A quantum Hall bilayer at total filling 2/3 of graphene's N = 3 Landau level, with Yukawa repulsion

Spin-polarized electrons, half in each of two infinite planes, are confined to graphene's N = 3 Landau level, at total filling ν = 2/3, with no tunnelling. Lengths are in magnetic lengths ℓ, and energies in e²/ℓ. The pair potential is v(r) = exp(−r)/r, with transform v̂(k) = 2π/√(k² + 1). The level's form factor is F = 1 − (5/4)x + (1/4)x² − (1/96)x³, with x = k². Between the layers it is v_o = v(√(r² + d²)), for separations d = 0.3, 0.8 and 2. We bound ε, the least interaction energy per particle less the uniform mean field, in this projected model.

Bounds are rounded outwards: lower ones and their terms down, and upper ones (the trial states' energies) up. Gaps and percentages come from the printed numbers.

A particle has on average aₘ ≥ 0 partners of relative angular momentum m in its own layer, and bₘ ≥ 0 in the other. The guiding centres Rⱼ have three nonnegative structure factors s = ⟨|Σⱼσⱼ exp(ik·Rⱼ)|²⟩/N, averaged over angles. In s₊, σ = 1 and the mean density's peak is removed; in s₋, σ = ±1 by layer; and in sₓ, σ flips the layer. With [f] = ∫s f exp(−x/2) dx, x = k² and Laguerre's Lₘ(x),

aₘ = 2/3 − 2(−1)ᵐ + ([Lₘ]₊ + [Lₘ]₋)/2, bₘ = 2/3 + ([Lₘ]₊ − [Lₘ]₋)/2, [Lₘ]ₓ = (−1)ᵐ(2 − bₘ).

The last relation holds because swapping a pair's labels is, by the statistics, swapping its positions. Likewise aₘ = 0 for even m. With U_± = F²(v̂ ± v̂_o)/(8π), ε = ε₀ + ([U₊]₊ + [U₋]₋)/2, where ε₀ = −½∫(U₊ + U₋) exp(−x/2) dx = −0.13246, rounded down. Since s ≥ 0, any W ≤ U has [W] ≤ [U], and any Y ≥ 0 has [Y] ≥ 0. A certificate is a W whose moment the constraints bound from below. Interval arithmetic proves each inequality for all x > 0.

d = 0.3.
W₊ = 0.015305L₀ − 0.000005L₁ + 0.007245L₂ + 0.00275L₃ + 0.00825L₄ + 0.007785L₅ + 0.00398L₆ + 0.00027L₇ = 0.04558 − 0.12043x + 0.208215x²/2 − 0.20265x³/6 + 0.116325x⁴/24 − 0.037335x⁵/120 + 0.00587x⁶/720 − 0.00027x⁷/5040 ≤ U₊
W₋ = 0.014855L₀ + 0.000005L₁ + 0.007265L₂ + 0.00277L₃ + 0.00817L₄ + 0.007785L₅ + 0.00397L₆ + 0.00028L₇ = 0.0451 − 0.12023x + 0.207875x²/2 − 0.2025x³/6 + 0.116445x⁴/24 − 0.037485x⁵/120 + 0.00593x⁶/720 − 0.00028x⁷/5040 ≤ U₋
Y = 0.00002L₀ − 0.00001L₁ + 0.00002L₂ − 0.00002L₃ + 0.00001L₄ − 0.00001L₇ = 0.00001 + 0.00006x − 0.00019x²/2 + 0.00033x³/6 − 0.00034x⁴/24 + 0.00021x⁵/120 − 0.00007x⁶/720 + 0.00001x⁷/5040 ≥ 0

x | 0.5 | 1 | 1.3 | 1.9 | 4 | 5.5 | 5.6 | 5.9
U₊ | 0.06573 | 0.00003 | 0.01369 | 0.06950 | 0.07510 | 0.00030 | 0.00002 | 0.00490
W₊ | 0.00746 | 0.00003 | 0.00349 | 0.01677 | 0.02270 | 0.00002 | −0.00007 | 0.00173
U₋ | 0.01194 | 0.00001 | 0.00306 | 0.01738 | 0.02428 | 0.00011 | 0.00001 | 0.00184
W₋ | 0.00704 | −0.00039 | 0.00304 | 0.01626 | 0.02221 | −0.00005 | −0.00011 | 0.00179
Y | 0.00002 | 0.00002 | 0.00001 | 0.00001 | 0.00005 | 0.00007 | 0.00008 | 0.00009

So [W₊]₊ + [W₋]₋ − [Y]ₓ = 0.09462 − 0.09116ν + 0.00047b₀ + 0.00552a₃ + 0.00009b₄ + 0.01557a₅ + 0.00001b₆ + 0.00055a₇, and ε ≥ −0.13246 + 0.01692 = −0.11554.

d = 0.8.
W₊ = 0.02444L₀ − 0.000005L₁ + 0.011125L₂ + 0.004935L₃ + 0.013085L₄ + 0.012345L₅ + 0.006365L₆ + 0.000735L₇ = 0.073025 − 0.19445x + 0.3388x²/2 − 0.33375x³/6 + 0.19601x⁴/24 − 0.06597x⁵/120 + 0.01151x⁶/720 − 0.000735x⁷/5040 ≤ U₊
W₋ = 0.02393L₀ + 0.000005L₁ + 0.011035L₂ + 0.004945L₃ + 0.012825L₄ + 0.012325L₅ + 0.006375L₆ + 0.000745L₇ = 0.072185 − 0.1933x + 0.33734x²/2 − 0.33307x³/6 + 0.19615x⁴/24 − 0.06622x⁵/120 + 0.01159x⁶/720 − 0.000745x⁷/5040 ≤ U₋
Y = 0.00001L₀ − 0.00001L₁ + 0.00001L₂ − 0.00001L₃ + 0.00001L₄ + 0.00001L₆ − 0.00001L₇ = 0.00001 − 0.00001x − 0.00002x²/2 + 0.00012x³/6 − 0.00019x⁴/24 + 0.00015x⁵/120 − 0.00006x⁶/720 + 0.00001x⁷/5040 ≥ 0

x | 0.5 | 1 | 1.1 | 1.4 | 2 | 5 | 5.6 | 7
U₊ | 0.05342 | 0.00003 | 0.00169 | 0.01733 | 0.06140 | 0.01063 | 0.00001 | 0.08387
W₊ | 0.01169 | −0.00002 | 0.00117 | 0.00872 | 0.03081 | 0.00750 | −0.00004 | 0.06327
U₋ | 0.02426 | 0.00001 | 0.00088 | 0.00955 | 0.03683 | 0.00800 | 0.00001 | 0.06806
W₋ | 0.01126 | −0.00032 | 0.00087 | 0.00838 | 0.03029 | 0.00704 | −0.00009 | 0.06401
Y | 5×10⁻⁶ | 3×10⁻⁶ | 4×10⁻⁶ | 0.00001 | 0.00002 | 0.00002 | 0.00002 | 0.00014

So [W₊]₊ + [W₋]₋ − [Y]ₓ = 0.14616 − 0.14605ν + 0.00052b₀ + 0.0001b₂ + 0.00988a₃ + 0.00027b₄ + 0.02467a₅ + 0.00002b₅ + 0.00148a₇, and ε ≥ −0.13246 + 0.02439 = −0.10807.

d = 2.
W₊ = 0.02685L₀ − 0.000005L₁ + 0.012005L₂ + 0.005755L₃ + 0.01424L₄ + 0.01366L₅ + 0.007145L₆ + 0.00101L₇ = 0.08066 − 0.21647x + 0.379695x²/2 − 0.377565x³/6 + 0.225065x⁴/24 − 0.07774x⁵/120 + 0.014215x⁶/720 − 0.00101x⁷/5040 ≤ U₊
W₋ = 0.0268L₀ + 0.000005L₁ + 0.012015L₂ + 0.005765L₃ + 0.01424L₄ + 0.01366L₅ + 0.007155L₆ + 0.00102L₇ = 0.08066 − 0.21666x + 0.380095x²/2 − 0.378125x³/6 + 0.225565x⁴/24 − 0.07801x⁵/120 + 0.014295x⁶/720 − 0.00102x⁷/5040 ≤ U₋
Y = 0.00002L₀ − 0.00001L₁ + 0.00001L₂ − 0.00001L₃ + 0.00001L₄ + 0.00001L₆ − 0.00001L₇ = 0.00002 − 0.00001x − 0.00002x²/2 + 0.00012x³/6 − 0.00019x⁴/24 + 0.00015x⁵/120 − 0.00006x⁶/720 + 0.00001x⁷/5040 ≥ 0

x | 0.5 | 1.1 | 1.5 | 2 | 5 | 5.5 | 7 | 11.8
U₊ | 0.04219 | 0.00136 | 0.01992 | 0.05065 | 0.00938 | 0.00020 | 0.07623 | 1.088
W₊ | 0.01259 | 0.00122 | 0.01351 | 0.03424 | 0.00798 | 0.00014 | 0.06922 | 1.087
U₋ | 0.03549 | 0.00122 | 0.01830 | 0.04758 | 0.00924 | 0.00020 | 0.07570 | 1.087
W₋ | 0.01253 | 0.00116 | 0.01345 | 0.03418 | 0.00793 | 0.00013 | 0.06932 | 1.085
Y | 0.00001 | 0.00001 | 0.00002 | 0.00003 | 0.00003 | 0.00003 | 0.00015 | 0.00209

So [W₊]₊ + [W₋]₋ − [Y]ₓ = 0.159 − 0.16132ν + 0.00007b₀ + 0.01152a₃ + 0.00001b₄ + 0.02732a₅ + 0.00203a₇, and ε ≥ −0.13246 + 0.02572 = −0.10674.

Upper bounds come from Hartree–Fock states. In a coherent one every electron is in the layers' even superposition, and in a staggered one each layer has its own shifted copy of the pattern. Two crystals that converged poorly are left out.

State | d = 0.3 | d = 0.8 | d = 2
coherent uniform occupation | −0.0701 | −0.0563 | −0.0467
coherent stripes | −0.0856 (period 6.5) | −0.0689 (period 6.5) | −0.0566 (period 6.5)
coherent triangular Wigner crystal | −0.0739 (of holes) | −0.0598 (of holes) | −0.0491 (of holes)
coherent triangular crystal of 2-particle bubbles | −0.0848 (of holes) | −0.0684 (of holes) | −0.0561 (of holes)
coherent triangular crystal of 3-particle bubbles | −0.0874 (of holes) | −0.0704 (of holes) | −0.0578 (of holes)
coherent triangular crystal of 4-particle bubbles | −0.0829 (of holes) | −0.0667 (of holes) | −0.0550 (of holes)
coherent triangular crystal of 5-particle bubbles | −0.0766 (of holes) | −0.0615 (of holes) | −0.0510 (of holes)
staggered stripes | −0.0788 (period 11.1) | −0.0794 (period 6.5) | −0.0797 (period 6.5)
staggered triangular Wigner crystal | −0.0560 | – | −0.0500
staggered square Wigner crystal | −0.0641 | −0.0606 | –
staggered square crystal of 2-particle bubbles | −0.0756 | −0.0767 | −0.0773

Optimized lower bounds follow, first from the pair constraints up to a given m, and last with one group of them left out.

Constraints | d = 0.3 | d = 0.8 | d = 2 | Time
s ≥ 0 alone | −0.1325 | −0.1325 | −0.1325 | –
m ≤ 1 | −0.1325 | −0.1325 | −0.1325 | 0.1 s
m ≤ 3 | −0.1325 | −0.1325 | −0.1325 | 0.1 s
m ≤ 5 | −0.1254 | −0.1236 | −0.1234 | 0.2 s
m ≤ 7 | −0.1154 | −0.1080 | −0.1066 | 0.2 s
m ≤ 11 | −0.1147 | −0.1077 | −0.1066 | 0.3 s
m ≤ 15 | −0.1146 | −0.1076 | −0.1064 | 0.6 s
m ≤ 19 | −0.1146 | −0.1076 | −0.1064 | 0.7 s
m ≤ 19 without the statistics' zeros | −0.1147 | −0.1078 | −0.1065 | –
m ≤ 18 without aₘ ≥ 0 | −0.1313 | −0.1312 | −0.1311 | –
m ≤ 19 without bₘ ≥ 0 | −0.1151 | −0.1078 | −0.1064 | –
m ≤ 19 without sₓ ≥ 0 | −0.1146 | −0.1076 | −0.1064 | –

With gaps relative to the best trial energy:
At d = 0.3, −0.1146 ≤ ε ≤ −0.0874 (31%).
At d = 0.8, −0.1076 ≤ ε ≤ −0.0794 (36%).
At d = 2, −0.1064 ≤ ε ≤ −0.0797 (34%).

The first amplitudes at the relaxations' optima are uncertified, and 0 means under 0.0005.

m | 0 | 1 | 2 | 3 | 4 | 5 | 6 | 7
pseudopotential Vₘ in a layer | 0.133 | 0.0500 | 0.0674 | 0.0504 | 0.0625 | 0.0549 | 0.0352 | 0.0167
d = 0.3, Vₘ across | 0.0925 | 0.0433 | 0.0471 | 0.0400 | 0.0422 | 0.0364 | 0.0253 | 0.0150
d = 0.3, aₘ | 0 | 1.46 | 0 | 0 | 0 | 0 | 0 | 1.49
d = 0.3, bₘ | 0 | 1.10 | 0.12 | 2.71 | 0 | 0.49 | 0 | 2.79
d = 0.8, Vₘ across | 0.0512 | 0.0298 | 0.0276 | 0.0247 | 0.0231 | 0.0196 | 0.0148 | 0.0102
d = 0.8, aₘ | 0 | 1.61 | 0 | 0 | 0 | 0 | 0 | 0.07
d = 0.8, bₘ | 0 | 0.99 | 0.04 | 2.73 | 0 | 0 | 2.27 | 1.01
d = 2, Vₘ across | 0.0131 | 0.00963 | 0.00815 | 0.00710 | 0.00615 | 0.00516 | 0.00419 | 0.00330
d = 2, aₘ | 0 | 1.61 | 0 | 0 | 0 | 0 | 0 | 0
d = 2, bₘ | 0 | 0.46 | 0.86 | 2.59 | 0 | 0 | 1.75 | 1.35